Ising model on the breathing pyrochlore lattice, with J₁, J₂, J₄, W₁, W₂ and h

The infinite breathing pyrochlore lattice has sites (0,0,0), (2,2,0), (2,0,2), (0,2,2), repeated with periods (5,5,0), (5,0,5) and (0,5,5), with metric R² = x² + y² + z². Each site has a spin σ = ±1, and H = Σ J σᵢσⱼ + Σ W σᵢσⱼσₖ − Σ h σᵢ, counting each pair once, with couplings labelled by symmetry class. W₁ acts on every image of the equilateral triangle (0,0,0), (2,2,0), (2,0,2) (1 per site). W₂ acts on every image of the equilateral triangle (−3,0,−3), (−3,−3,0), (0,0,0) (1 per site).

class | R² | example | pairs per site
1 | 8 | (0,0,0) to (2,2,0) | 3/2
2 | 18 | (−3,−3,0) to (0,0,0) | 3/2
4 | 50 | (0,0,0) to (−5,5,0) | 3

Bound the ground-state energy per site, E₀, for (J₁, J₂, J₄, W₁, W₂, h) = (−6, 1, 1, 3, 1, 6), (3, 1, 1, 2, −1, 15) and (12, −7, −2, 4, −3, 26).

With spatial averages M = ⟨σ⟩, C = ⟨σᵢσⱼ⟩ and T = ⟨σᵢσⱼσₖ⟩, the energy per site is E = (3/2)J₁C₁ + (3/2)J₂C₂ + 3J₄C₄ + W₁T₁ + W₂T₂ − hM. An inequality that holds in every state of a small cluster can be averaged over all the cluster's symmetry images. That makes it a linear constraint on these moments in any configuration, periodic or not. Below, a, b, c, … are the values on a cluster's sites, in order, and brackets give the classes of their pairs. Each step adds a constraint that the last optimum violates, and minimizes E again. The steps were picked from a wider search, with the final certificate known.

For (−6, 1, 1, 3, 1, 6), E = −6M − 9C₁ + (3/2)C₂ + 3C₄ + 3T₁ + T₂. Term by term, E ≥ −47/2 at the moments (M, C₁, C₂, C₄, T₁, T₂) = (1, 1, −1, −1, −1, −1).
On the pair a (0,0,0), b (−5,5,0) [in class 4], L₁ = ⟨(1−a)(1−b)⟩ = 1 − 2M + C₄ ≥ 0. It was −2 at the last optimum; now linear programming gives E ≥ −35/2 at (1, 1, −1, 1, −1, −1).
On (−3,−3,0), (0,0,0) [in class 2], L₂ = ⟨(1−a)(1−b)⟩ = 1 − 2M + C₂ ≥ 0. It was −2, but (0, 1, −1, −1, −1, −1) still reaches −35/2.
On the equilateral triangle a (0,0,0), b (−5,5,0), c (−5,0,5) [all pairs in class 4], ⟨(a+b+c)²⟩ = 3 + 6C₄ ≥ 1, as the sum is odd, so L₃ = 1 + 3C₄ ≥ 0. It was −2; now E ≥ −33/2 at (1/3, 1, −1/3, −1/3, −1, −1).
On (0,0,0), (2,2,0), (2,0,2), add these lines, whose means follow the arrows:
  −(a + b + c) → −3M
  −(ab + ac + bc) → −3C₁
  3abc → 3T₁
Over 2³ states the least sum is −3, so L₄ = 1 − M − C₁ + T₁ ≥ 0. It was −4/3; now E ≥ −25/2 at (1/3, 1, −1/3, −1/3, 1/3, −1).
On the regular tetrahedron a (0,−3,−3), b (−3,0,−3), c (−3,−3,0), d (0,0,0) [all pairs in class 2], ⟨(a+b+c+d−1)²⟩ = 5 − 8M + 12C₂ ≥ 1, so L₅ = 1 − 2M + 3C₂ ≥ 0. It was −2/3; now E ≥ −73/6 at (1/3, 1, −1/9, −1/3, 1/3, −1).
On a (−3,−3,0), b (0,0,0), c (0,2,2), d (−5,−3,2) [bc, da in class 1; ab in 2; cd in 4], one of a = b, b = c, c ≠ d, d = a must fail. Their failure rates obey (1 − C₂)/2 + 2(1 − C₁)/2 + (1 + C₄)/2 ≥ 1, or L₆ = 2 − 2C₁ − C₂ + C₄ ≥ 0. It was −2/9; now E ≥ −23/2 at (1/2, 1, 0, 0, 1/2, −1).
On the regular tetrahedron a (0,−3,−3), b (−3,0,−3), c (−3,−3,0), d (0,0,0), add:
  a + b + c + d → 4M
  2(ab + ac + ad + bc + bd + cd) → 12C₂
  3(abc + abd + acd + bcd) → 12T₂
Over 2⁴ states the least sum is −4, so L₇ = 1 + M + 3C₂ + 3T₂ ≥ 0. It was −3/2; now E ≥ −11 at (1/2, 1, 0, 0, 1/2, −1/2).
The certificate is E + 11 = (3/4)L₁ + 3L₄ + (11/12)L₅ + (9/4)L₆ + (1/3)L₇ + (3/2)(1 − C₁), in which no term is negative. From above, a search of periodic cells suggests σ = −1 only at (0,0,0), (2,2,0), (2,0,2), (0,2,2), with periods (10,0,0), (0,10,0), (0,0,10) (16-site cell). Per cell 0 of 24, 12 of 24 and 24 of 48 pairs are antiparallel, which matches the optimum, so E₀ = −11.
Relative to the ordering energy (a uniformly random configuration’s energy minus this one’s), 11, the gap went 114%, 59%, 59%, 50%, 14%, 11%, 4.5%, 0, and dropping one constraint reopens it to 41% (L₄), 5.6% (L₅), 4.5% (L₆) or 4.5% (L₇). Dropping just L₁ costs nothing. For general couplings the multipliers are (3W₂ + 3h − 3J₂ − 6J₄ − 3W₁)/4 on L₁, W₁ on L₄, (9J₂ + 18J₄ + 3W₁ − 7W₂ − 3h)/12 on L₅, (3J₂ + 18J₄ + 3W₁ − 3W₂ − 3h)/4 on L₆, W₂/3 on L₇ and (3W₂ + 3h − 3J₁ − 3J₂ − 18J₄ − 5W₁)/2 on (1 − C₁). Varying h alone, the proof holds for 5 ≤ h ≤ 9. Below 5 the structure is beaten by σ = −1 only where y ≡ 0 mod 2 (8-site cell), with moments (0, 1, −1/3, −1/3, 0, 0).

For (3, 1, 1, 2, −1, 15), E = −15M + (9/2)C₁ + (3/2)C₂ + 3C₄ + 2T₁ − T₂. With L₁ to L₇, E ≥ −18 at (1, −1, 1, 1, −1, 1).
On (0,0,0), (2,2,0) [in class 1], L₈ = ⟨(1−a)(1−b)⟩ = 1 − 2M + C₁ ≥ 0. It was −2; now E ≥ −32/3 at (1/3, −1/3, −1/9, −1/3, −1, 1).
On (−3,0,−3), (−3,−3,0), (0,0,0) [all pairs in class 2; abc in T₂], L₉ = ⟨(1−a)(1−b)(1−c)⟩ = 1 − 3M + 3C₂ − T₂ ≥ 0. It was −4/3; now E ≥ −10 at (1/3, −1/3, 1/3, −1/3, −1, 1).
On the regular tetrahedron a (0,0,0), b (2,2,0), c (2,0,2), d (0,2,2) [all pairs in class 1], ⟨(a+b+c+d−1)²⟩ = 5 − 8M + 12C₁ ≥ 1, so L₁₀ = 1 − 2M + 3C₁ ≥ 0. It was −2/3; now E ≥ −35/4 at (1/2, 0, 1/2, 0, −1/2, 1).
On the sites of L₇, add:
  −(a + b + c + d) → −4M
  2(ab + ac + ad + bc + bd + cd) → 12C₂
  −3(abc + abd + acd + bcd) → −12T₂
Over 2⁴ states the least sum is −4, so L₁₁ = 1 − M + 3C₂ − 3T₂ ≥ 0. It was −1; now E ≥ −17/2 at (1/2, 0, 1/3, 0, −1/2, 1/2).
The certificate is E + 17/2 = 3L₁ + 2L₄ + (5/4)L₈ + (1/4)L₉ + (7/4)L₁₀ + (1/4)L₁₁. Take σ = −1 only at (−3,0,−3), (0,0,0), (5,−3,2), (2,−3,5), with periods (10,0,0), (0,10,0), (0,0,10) (16-site cell). Per cell 12 of 24, 8 of 24 and 24 of 48 pairs are antiparallel, which matches the optimum, so E₀ = −17/2.
Relative to the ordering energy, 17/2, the gap went 112%, 25%, 18%, 2.9%, 0, and dropping one constraint reopens it to 12% (L₁), 12% (L₄), 9.8% (L₈), 2.0% (L₉), 14% (L₁₀) or 2.9% (L₁₁). The simpler choice of σ = +1 everywhere has moments (1, 1, 1, 1, 1, 1), so the certificate's nonzero term is L₁₀ = 2, and it lies (7/4)·2 = 7/2 above the lower bound.

For (12, −7, −2, 4, −3, 26), E = −26M + 18C₁ − (21/2)C₂ − 6C₄ + 4T₁ − 3T₂. With L₁ to L₁₁, E ≥ −69/2 at (1/2, 0, 1, 1, −1/2, 1).
On (−3,0,−3), (−3,−3,0), (0,0,0), add:
  a + b + c → 3M
  −(ab + ac + bc) → −3C₂
  −3abc → −3T₂
Over 2³ states the least sum is −3, so L₁₂ = 1 + M − C₂ − T₂ ≥ 0. It was −1/2; now E ≥ −33 at (1/2, 0, 1, 1, −1/2, 1/2).
On a (2,2,0), b (2,5,−3), c (−3,0,−3), d (0,0,0) [da in 1; ab, cd in 2; bc in 4], one of a = b, b = c, c = d, d ≠ a must fail. Their failure rates obey 2(1 − C₂)/2 + (1 − C₄)/2 + (1 + C₁)/2 ≥ 1, or L₁₃ = 2 + C₁ − 2C₂ − C₄ ≥ 0. It was −1; now E ≥ −57/2 at (1/2, 0, 2/3, 2/3, −1/2, 5/6).
On a (−3,0,−3), b (2,5,−3), c (−3,−3,0), d (0,0,0), e (2,2,0), f (2,0,2), g (0,2,2), add:
  3c + a − (d + f) − 2(e + g) → −2M
  de + dg + eg → 3C₁
  −(ac + ad + cd) − 6be → −9C₂
  −6ab → −6C₄
  4ae − 2(cf + cg) → 0, in a further class 3, with R² = 38
  def + dfg + efg → 3T₁
  −acd → −T₂
Over 2⁷ states the least sum is −12, so L₁₄ = 12 − 2M + 3C₁ − 9C₂ − 6C₄ + 3T₁ − T₂ ≥ 0. It was −4/3; now E ≥ −163/6 at (1/2, 0, 2/3, 4/9, −1/2, 5/6).
On a cluster of 14 sites, optimized weights (not listed), checked on all 2¹⁴ states, give L₁₅ = 27 + 5M + 5C₁ − 10C₂ − 14C₄ + 5T₁ − 18T₂ ≥ 0. It was −8/9; now E ≥ −543/20 at (1/2, 0, 7/10, 2/5, −1/2, 4/5).
The certificate is E + 543/20 = (83/80)L₄ + (53/5)L₈ + (73/40)L₁₀ + (273/160)L₁₂ + (153/160)L₁₄ + (3/160)L₁₅. Take σ = −1 only at (0,−3,−3), (−3,0,−3), (−3,−3,0), (0,0,0), with periods (10,0,0), (0,10,0), (0,0,10) (16-site cell). Per cell 12 of 24, 0 of 24 and 24 of 48 pairs are antiparallel, and the moments are (1/2, 0, 1, 0, −1/2, 1/2), so −543/20 ≤ E₀ ≤ −27. The gap, (3/160)·8 = 3/20, comes from L₁₅ = 8. The search did not close it.
Relative to the ordering energy, 27, the gap went 28%, 22%, 5.6%, 0.62%, 0.56%, and dropping one constraint widens it to 2.5% (L₄), 16% (L₈), 8.4% (L₁₀), 3.2% (L₁₂), 3.7% (L₁₄) or 0.62% (L₁₅). The simpler choice of σ = +1 everywhere has moments (1, 1, 1, 1, 1, 1), so the certificate's nonzero term is L₁₀ = 2, and it lies (73/40)·2 = 73/20 above the lower bound.

The searches whose results were kept took 3 s.